Consistent marginals for the spin-1 XY chain with biquadratic exchange

Each site n ∈ ℤ has a spin Sₙ of length 1 (ħ = 1), and

H = Σₙ [−SˣₙSˣₙ₊₁ − 0.5 SʸₙSʸₙ₊₁ + 0.5 (Sₙ·Sₙ₊₁)²].

Bound the ground-state energy per site, e, by requiring a cluster's density matrix to look translation invariant.

Gaps and percentages come from the printed, rounded numbers, unless stated otherwise.

On S₁S₂S₃, sharing each term equally among its copies gives

K = −(1/2) (Sˣ₁Sˣ₂ + Sˣ₂Sˣ₃) − (1/4) (Sʸ₁Sʸ₂ + Sʸ₂Sʸ₃) + (1/4) [(S₁·S₂)² + (S₂·S₃)²],

whose translates add up to H. The sectors of K begin at −0.527 for even parity of the number of steps down from all spins up and −0.534501 for odd. The lowest is a root of 16λ⁴ − 40λ³ + 12λ − 1. So e ≥ −0.53451 (bounds are verified and rounded outwards). Averaged over translations, the true state has the same reduced density matrix (marginal) on S₁S₂ and S₂S₃, and minimizing ⟨K⟩ under that condition raises the bound to −0.52995. To see what matters, each row below requires one more operator to have the same mean on all its copies in the cluster. Each was picked for its gain and simplicity, from up to 13 tried at that step.

operator | copies' means in the previous optimal density matrix | e ≥ | part of the full gain so far
(Sˣₙ)² | 0.978, 0.964, 0.978 | −0.53015 | 96%
(Sᶻₙ)² | 0.466, 0.479, 0.466 | −0.52995 | 100%

The multipliers of these conditions add terms that cancel between translates. Rounded, they give the certificate

K′ = −0.5 Sˣ₁Sˣ₂ − 0.5 Sˣ₂Sˣ₃ − 0.25 Sʸ₁Sʸ₂ − 0.25 Sʸ₂Sʸ₃ + 0.25 (S₁·S₂)² + 0.25 (S₂·S₃)² + 0.25 (Sˣ₁)² − 0.5 (Sˣ₂)² + 0.25 (Sˣ₃)².

The multiplier of (Sᶻₙ)² rounds to zero. The sectors of K′ begin at −0.523 for even parity and −0.53017 for odd. So e ≥ −0.53017. The last row's −0.52995 uses the multipliers before rounding, in a separate certificate.

On S₁…S₄, equal shares give −0.52808, and equal marginals on S₁S₂S₃ and S₂S₃S₄ give −0.52248.

operator | copies' means in the previous optimal density matrix | e ≥ | part of the full gain so far | lost if only this row is dropped (from unrounded values)
SˣₙSˣₙ₊₁ | 0.971, 0.956, 0.971 | −0.52416 | 70% | 86%
(Sᶻₙ)² | 0.440, 0.491, 0.491, 0.440 | −0.52262 | 98% | 12%
(Sᶻₙ)²(Sᶻₙ₊₁)² | 0.241, 0.246, 0.241 | −0.52256 | 99% | 1%

Rounded, the multipliers of these conditions give

K″ = −0.06 Sˣ₁Sˣ₂ − 0.88 Sˣ₂Sˣ₃ − 0.06 Sˣ₃Sˣ₄ − 0.16 Sʸ₁Sʸ₂ − 0.18 Sʸ₂Sʸ₃ − 0.16 Sʸ₃Sʸ₄ + 0.16 (S₁·S₂)² + 0.18 (S₂·S₃)² + 0.16 (S₃·S₄)² − 0.02 (Sᶻ₁)² + 0.02 (Sᶻ₂)² + 0.02 (Sᶻ₃)² − 0.02 (Sᶻ₄)² − 0.02 (Sᶻ₁)²(Sᶻ₂)² + 0.04 (Sᶻ₂)²(Sᶻ₃)² − 0.02 (Sᶻ₃)²(Sᶻ₄)².

The sectors of K″ begin at −0.52258 for even parity and −0.521 for odd. So e ≥ −0.52258. The last row's −0.52256 uses the multipliers before rounding, and the full −0.52248 uses all the conditions, in separate certificates.

Matrix-product states of bond dimension χ give e ≤ −0.52050 (χ = 2) and −0.52062 (χ = 4 to 32). The best product state found has −0.50000, so the correlation energy is about 0.02062. The table's three lower bounds impose no condition, equal means for the terms of H, and equal marginals. The gap from the third to −0.52062 is given relative to the correlation energy.

cluster | states | no condition | terms of H | marginals | gap | time
S₁S₂ | 9 | −0.601 | −0.601 | −0.601 | 390% | 0.02 s
S₁S₂S₃ | 27 | −0.53451 | −0.53451 | −0.52995 | 45% | 0.03 s
S₁…S₄ | 81 | −0.52808 | −0.5230 | −0.52248 | 9.0% | 0.06 s
S₁…S₅ | 243 | −0.5257 | −0.52127 | −0.52100 | 1.8% | 2 s

Hence −0.52100 ≤ e ≤ −0.52062. The lower bound comes from the marginals on S₁…S₅, by a separate certificate that is not printed. On S₁…S₅, operators outside H close 42% of the gap left at −0.52127.

uncertified mean | optimum on 3 spins | on 5 | trial state
SˣₙSˣₙ₊₁ | 0.954 | 0.975 | 0.977
SʸₙSʸₙ₊₁ | 0.154 | 0.093 | 0.089
(Sₙ·Sₙ₊₁)² | 1.002 | 1.002 | 1.002
(Sˣₙ)² | 0.973 | 0.985 | 0.986
(Sᶻₙ)² | 0.473 | 0.485 | 0.486

The optimum has entropy under 0.01 bits on S₁S₂S₃ but 1.15 on S₁S₂, a drop that no translation-invariant state can have. On S₁…S₅ the drop is 1.1 bits.

With coefficient g on O = (Sₙ·Sₙ₊₁)², equal marginals within S₁…S₄ and freshly optimized trial states with χ ≤ 16 give:

g | e ≥ | e ≤ | product state | gap | ⟨O⟩ at the optimum | in the trial state
0.25 | −0.7731 | −0.7711 | −0.7500 | 9.5% | 1.003 | 1.003
0.5 | −0.52248 | −0.52062 | −0.50000 | 9.0% | 1.002 | 1.002
0.75 | −0.2721 | −0.2702 | −0.2500 | 9.4% | 1.001 | 1.001
1 | −0.0218 | −0.0200 | 0.0000 | 9.0% | 1.001 | 1.001
1.5 | 0.4786 | 0.4804 | 0.5000 | 9.2% | 1.001 | 1.001